Weighted clusters for the transverse-field Ising antiferromagnet on the J₁–J₂ pyrochlore lattice, J = (1, 1), h = 4

Spins 1/2 with Pauli matrices X, Y, Z sit on the infinite J₁–J₂ pyrochlore lattice. Its 3D cell has four sites (A1 to A4), and A2(0,0,1) is A2 shifted by (0,0,1) cells. Each cell's 36 bonds form two symmetry classes:
class 1, J₁ = 1: A1–A2, A1–A2(0,0,1), A1–A3, A1–A3(1,0,0), A1–A4, A1–A4(0,1,0), A2–A3(1,0,0), A2–A3(0,0,−1), A2–A4(0,1,0), A2–A4(0,0,−1), A3–A4, A3–A4(−1,1,0) (first neighbours, making a connected net)
class 2, J₂ = 1: A1–A2(−1,0,0), A1–A2(0,−1,0), A1–A2(1,0,1), A1–A2(0,1,1), A1–A3(0,1,0), A1–A3(0,0,−1), A1–A3(1,−1,0), A1–A3(1,0,1), A1–A4(1,0,0), A1–A4(0,0,−1), A1–A4(−1,1,0), A1–A4(0,1,1), A2–A3, A2–A3(0,1,0), A2–A3(1,0,−1), A2–A3(1,−1,−1), A2–A4, A2–A4(1,0,0), A2–A4(0,1,−1), A2–A4(−1,1,−1), A3–A4(−1,0,0), A3–A4(0,1,0), A3–A4(−1,0,−1), A3–A4(0,1,1) (second neighbours, making a connected net)
H = Σ J ZᵢZⱼ − h Σ Xᵢ counts each bond once, with h = 4. Bound the ground-state energy per site, e.

Bounds are rounded outwards (lower ones down, upper ones up). Unless stated otherwise, gaps and percentages come from the printed numbers.

Let z₁, z₂ be the means of ⟨ZZ⟩ over each class and x that of ⟨X⟩ over the sites. Then e = 3z₁ + 6z₂ − 4x. A site's X term anticommutes with its half of its bonds, of norm 9. Their squares add, so e ≥ −√(4² + 9²) ≥ −9.8489.

Any state bounds e from above. These repeat a unit along the given cell vectors, perhaps with commuting or disjoint gates on top, so that interval arithmetic can evaluate them on the infinite lattice.
optimized unit | repeated by | e ≤
four unentangled spins | (1,0,0) (0,1,0) (0,0,1) | −4.3333
four spins with 36 commuting gates exp(−iθSᶻSᶻ), one a bond, in local axes | (1,0,0) (0,1,0) (0,0,1) | −4.4155
one 16-site cluster | (1,1,1) (1,0,2) (1,−1,−1) | −4.3665
one 16-site cluster joined by four 4-site gates | (1,1,1) (1,0,2) (1,−1,−1) | −4.3807

For Anderson's cluster bound, spread one cell's total couplings, 12 for z₁, 24 for z₂ and −16 for x, over the matching terms in a cluster, to make an operator W. Averaged over its symmetry copies, ⟨W⟩ = 4e in the ground state, so e ≥ λ/4 for its lowest eigenvalue λ. The weights can be tuned, and other terms added with weights that cancel over equivalent places, since neither changes that average. These are six of 50 clusters tried with tuned weights, each the best trade-off of bound and simplicity in its size range, except III, picked as a weaker contrast:
I, a triangle with two of its 33 neighbours: A1, A2, A4, A2(0,−1,0), A4(0,0,−1)
II, a triangle with four of its 33 neighbours: A1, A2, A4, A2(0,−1,0), A4(0,0,−1), A3(0,0,−1), A3(1,−1,0)
III, A1 with six of its 18 neighbours: A1, A2, A3, A4, A2(0,0,1), A3(1,0,0), A4(0,1,0)
IV, a triangle with six of its 33 neighbours: A1, A2, A4, A3, A3(1,0,0), A2(0,−1,0), A4(0,0,−1), A3(0,0,−1), A3(1,−1,0)
V, A1 with ten of its 18 neighbours: A1, A2, A3, A4, A2(0,0,1), A3(1,0,0), A4(0,1,0), A3(0,0,−1), A4(0,0,−1), A2(−1,0,0), A2(0,−1,0)
VI, A1 with twelve of its 18 neighbours: A1, A2, A3, A4, A2(0,0,1), A3(1,0,0), A4(0,1,0), A3(0,0,−1), A4(0,0,−1), A2(−1,0,0), A2(0,−1,0), A3(1,−1,0), A4(−1,1,0)

The table has certified lower bounds on e, with the number of free weights in brackets. The gap is from a row's best bound to the best trial state's energy, relative to that energy's magnitude, 4.4155.
cluster | sites | bonds by class | equal weights | tuned weights | added pair terms | added three-site terms | gap | seconds
I | 5 | 4+4 | −6.1588 | −5.6249 (5) | −5.5538 (11) | −5.5513 (34) | 26% | 0.2
II | 7 | 8+6 | −5.9800 | −5.2352 (9) | −5.1539 (24) | −5.1200 (90) | 16% | 1
III | 7 | 12+6 | −5.8852 | −5.5099 (2) | −5.5011 (4) | −5.4456 (9) | 23% | 0.4
IV | 9 | 12+10 | −5.9112 | −5.1476 (14) | −4.9536 (46) | not run | 12% | 3
V | 11 | 17+16 | −5.4381 | −5.0307 (23) | −4.9201 (81) | not run | 11% | 14
VI | 13 | 21+20 | −5.4490 | −4.9552 (28) | −4.8497 (112) | not run | 9.8% | 62
On VI, tuned weights close 48% of the gap from −5.4490 and added pair terms 10%.

Number the sites of IV from 1 to 9. Each row's terms share its weight evenly.
for | terms | equal weight | mean in a ground state of that W | tuned weight
z₁ | 1–2, 1–3 | 2 | 0.006 | 3.47
z₁ | 1–4, 1–5 | 2 | −0.057 | 3.06
z₁ | 2–5, 3–4 | 2 | 0.696 | 1.12
z₁ | 2–7, 3–6 | 2 | −0.773 | 1.48
z₁ | 2–8, 3–9 | 2 | −0.028 | 0.72
z₁ | 6–9, 7–8 | 2 | 0.004 | 2.15
z₂ | 1–6, 1–7 | 4.8 | −0.042 | 12.79
z₂ | 1–8, 1–9 | 4.8 | −0.605 | 3.58
z₂ | 2–3 | 2.4 | −0.772 | 0.33
z₂ | 2–4, 3–5 | 4.8 | −0.762 | 0.79
z₂ | 4–6, 5–7 | 4.8 | −0.764 | 2.75
z₂ | 6–7 | 2.4 | −0.814 | 3.76
x | 1 | −16/9 | 0.655 | −8.03
x | 2, 3 | −32/9 | 0.478 | 0
x | 4, 5 | −32/9 | 0.543 | −1.41
x | 6, 7 | −32/9 | 0.427 | −6.31
x | 8, 9 | −32/9 | 0.783 | −0.25
Equal weights let z₂ be −0.814 on 6–7 but −0.042 on the equivalent 1–6. Tuning gives these two terms the weights 3.8 and 6.4, and both means become −0.264 in a mixture of the tuned W's lowest states. With these rounded weights, interval Cholesky factorization proves W ≥ −20.5906, so e ≥ −5.1477. The table's −5.1476 comes from a separate certificate, with the weights tuned to seven decimals.

That optimum still tells apart operators that the lattice makes equivalent. Added terms equalize the sets (a), (b) and (c) in turn, each the best of up to four tried, using eight of the 32 further free weights.
set | added terms | mean just before its turn | weight
(a) | Y₁Y₆, Y₁Y₇ | 0.308 | 3.64
(a) | Y₁Y₈, Y₁Y₉ | 0.135 | −2.61
(a) | Y₂Y₃ | 0.307 | 0.04
(a) | Y₂Y₄, Y₃Y₅ | 0.292 | 0.01
(a) | Y₅Y₇, Y₄Y₆ | 0.166 | −0.14
(a) | Y₆Y₇ | 0.201 | −0.94
(b) | Z₂Z₉, Z₃Z₈ | −0.051 | −0.65
(b) | Z₄Z₇, Z₅Z₆ | 0.219 | 0.2
(b) | Z₆Z₈, Z₇Z₉ | 0.302 | 0.45
(c) | Z₂Z₆, Z₃Z₇ | 0.189 | 0.64
(c) | Z₄Z₈, Z₅Z₉ | −0.035 | −0.64
The 17 earlier weights are now 2.9, 3.35, 0.94, 2.05, 0.17, 2.59, 15.48, 1.8, 0.24, 0.49, 2.82, 3.17, −8.86, −0.12, −0.45, −5.53, −1.04. With this rounding, W ≥ −20.0649, so e ≥ −5.0163, a gain of 0.1314. With unrounded weights, the three steps bring 58%, 28% and 14% of the gain. The table's −4.9536 comes from a separate certificate, with all 46 free weights tuned to seven decimals.

The best lower bound is the table's entry for VI with added pair terms, whose certificate isn't printed. So −4.8497 ≤ e ≤ −4.4155, which is 0.0822 to 0.5164 below the unentangled state's −4.3333.
uncertified mean | optimum of cluster VI | best trial state | difference × coefficient in e
z₁ | −0.0883 | −0.1520 | −0.1911
z₂ | −0.2185 | −0.1583 | 0.3612
x | 0.8184 | 0.7525 | 0.2636
The last column adds up to 0.4337, which differs from cluster VI's gap of 0.4342 owing to rounding.

Retuning cluster V, without added terms, at other values of h gives these bounds, beside its uncertified means:
h | e ≥ | z₁ | z₂ | x
1 | −3.1033 | −0.30 | −0.33 | 0.24
2 | −3.5432 | −0.17 | −0.30 | 0.61
3 | −4.2382 | −0.12 | −0.27 | 0.75
5 | −5.8787 | −0.08 | −0.21 | 0.87
6 | −6.7631 | −0.07 | −0.19 | 0.90
8 | −8.6008 | −0.06 | −0.16 | 0.94
Used as a trial state at another h, the original ground state has energy e + (−x)(h − 4), which can't be below that row's bound. Since e ≤ −4.4155, h = 1 gives x ≥ (−3.1033 + 4.4155)/3 ≥ 0.437.